Ground-state bootstrap of two coupled Kerr oscillators with two-photon driving

Bosonic modes a and b have, with no cut-off on the number of quanta,
  H = a†²a² + 2a†a − (a†² + a²) + b†²b² + 2b†b − (b†² + b²) + 0.5(a†²b² + b†²a²).
Bound its lowest eigenvalue E₀ on both sides.

Bounds, including derived ones, are rounded outwards (lower ones down, upper ones up). Widths and growth factors come from the printed numbers, and keep two significant digits.

Means are taken in a ground state, averaged over b → −b, a → −a, (a, b) → (b, a) and complex conjugation, so they are real. The equations of motion are
  [a, H] = 2a†a² + a†b² − 2a† + 2a
  [b, H] = b†a² + 2b†b² − 2b† + 2b
Stationarity, ⟨[O, H]⟩ = 0, gives
  O = a²: 4⟨a†a³⟩ + 2⟨a†ab²⟩ + 6⟨a²⟩ − 4⟨a†a⟩ + ⟨b²⟩ − 2 = 0
  O = b²: 2⟨b†a²b⟩ + 4⟨b†b³⟩ + ⟨a²⟩ + 6⟨b²⟩ − 4⟨b†b⟩ − 2 = 0
No operator lowers the ground energy, so ⟨O†[H, O]⟩ ≥ 0:
  O = a: −2⟨a†²a²⟩ − ⟨b†²a²⟩ + 2⟨a²⟩ − 2⟨a†a⟩ ≥ 0
  O = a†: 2⟨a†²a²⟩ + ⟨b†²a²⟩ − 2⟨a²⟩ + 6⟨a†a⟩ + 2 ≥ 0
  O = a†a: −2⟨b†²a²⟩ + 4⟨a²⟩ ≥ 0
  O = a†b: −⟨a†b†²a³⟩ + 2⟨a†²b†a²b⟩ + ⟨b†³a²b⟩ − 2⟨a†b†²ab²⟩ − 2⟨b†a²b⟩ − ⟨b†²a²⟩ + 2⟨a†ab²⟩ + 4⟨a†b†ab⟩ − 2⟨b†²b²⟩ + 2⟨b²⟩ ≥ 0

For a short certificate, H equals −0.61 + Σ v†Gv, where the positive pivots of G's Gaussian elimination show that it is a sum of squares:
  v = (b², a², 1), G = [1, 0.5, −0.47; 0.5, 1, −0.47; −0.47, −0.47, 0.304], pivots ≈ 1.0, 0.75, 0.0095
    v†Gv = a†²a² + 0.5(a†²b² + b†²a²) + b†²b² − 0.47(a†² + a²) − 0.47(b†² + b²) + 0.304
  v = (a, a†), G = [1.847, −0.53; −0.53, 0.153], pivots ≈ 1.8, 9.2×10⁻⁴
    v†Gv = −0.53(a†² + a²) + 2a†a + 0.153
  v = (b, b†), G = [1.847, −0.53; −0.53, 0.153], pivots ≈ 1.8, 9.2×10⁻⁴
    v†Gv = −0.53(b†² + b²) + 2b†b + 0.153
So E₀ ≥ −0.61.

By themselves, squares O†O with O above degree 2 add nothing, since their leading terms can't cancel. They count in the rows that impose both ⟨O†O⟩ ≥ 0 and ⟨O†[H, O]⟩ ≥ 0. The table has the least and greatest ⟨H⟩ that the constraints allow, for all O up to a degree, from exactly checked semidefinite duals. The width between them is relative to 0.588, the best upper bound's gain over the best coherent state, whose energy is about 0.

constraints | free moments | lower | upper | width | seconds
squares only | 9 | −0.599 | none | — | 0.04
both, degree 2 | 13 | −0.599 | −0.539 | 0.10 | 0.1
both, degree 3 | 27 | −0.58788440 | −0.587860 | 4.1×10⁻⁵ | 0.2
both, degree 4 | 45 | −0.587883410 | −0.587883402 | 1.4×10⁻⁸ | 0.7

A trial state with 30 oscillator states a mode gives E₀ ≤ −0.587883409. With constraints left out at degree 3, each bound's distance from the opposite end of the best interval, [−0.587883410, −0.587883409], grows by the factor in brackets:

restriction | lower | upper
O above degree 2 only annihilates | −0.5959 (×8100) | −0.540 (×2000)
O above degree 2 has at most one creation operator | −0.5878876 (×4.2) | −0.543 (×1900)
no O above degree 2 mixes modes | −0.58845 (×570) | −0.5848 (×130)
⟨O†[H, O]⟩ ≥ 0 only to degree 2, stationarity kept | −0.58788440 (×1.0) | −0.544 (×1900)
⟨O†O⟩ only to degree 2 | −0.5959 (×8100) | −0.58718 (×30)

With ⟨H⟩ at most the trial state's energy, the constraints bound other means, beside uncertified values.

mean of | certified at degree 3 | an optimum with squares only
a†a | [0.08574, 0.08576] | 0.090
a†²a² | [0.09372, 0.09373] | 0.098
a†² + a² | [0.60439, 0.60441] | 0.63
a†b†ab | [0.005416, 0.005433] | 0.019

The vacuum gives E₀ ≤ 0. On the Fock states |0, 0⟩, |0, 2⟩, |0, 4⟩, |2, 0⟩, |2, 2⟩,
  H = [0, −√2, 0, −√2, 0; −√2, 6, −2√3, 1, −√2; 0, −2√3, 20, 0, √6; −√2, 1, 0, 6, −√2; 0, −√2, √6, −√2, 12],
and the vector (1, 0.21, 0.03, 0.19, 0.04) gives E₀ ≤ −0.569. The ratio ⟨a†²a²⟩/⟨a†a⟩² is in [12.7427, 12.7501], so the quanta are bunched. The variance of i(a† − a) is in [0.5670, 0.5672], below the vacuum's 1. The covariance of a†a and b†b is negative, in [−0.001939, −0.001918].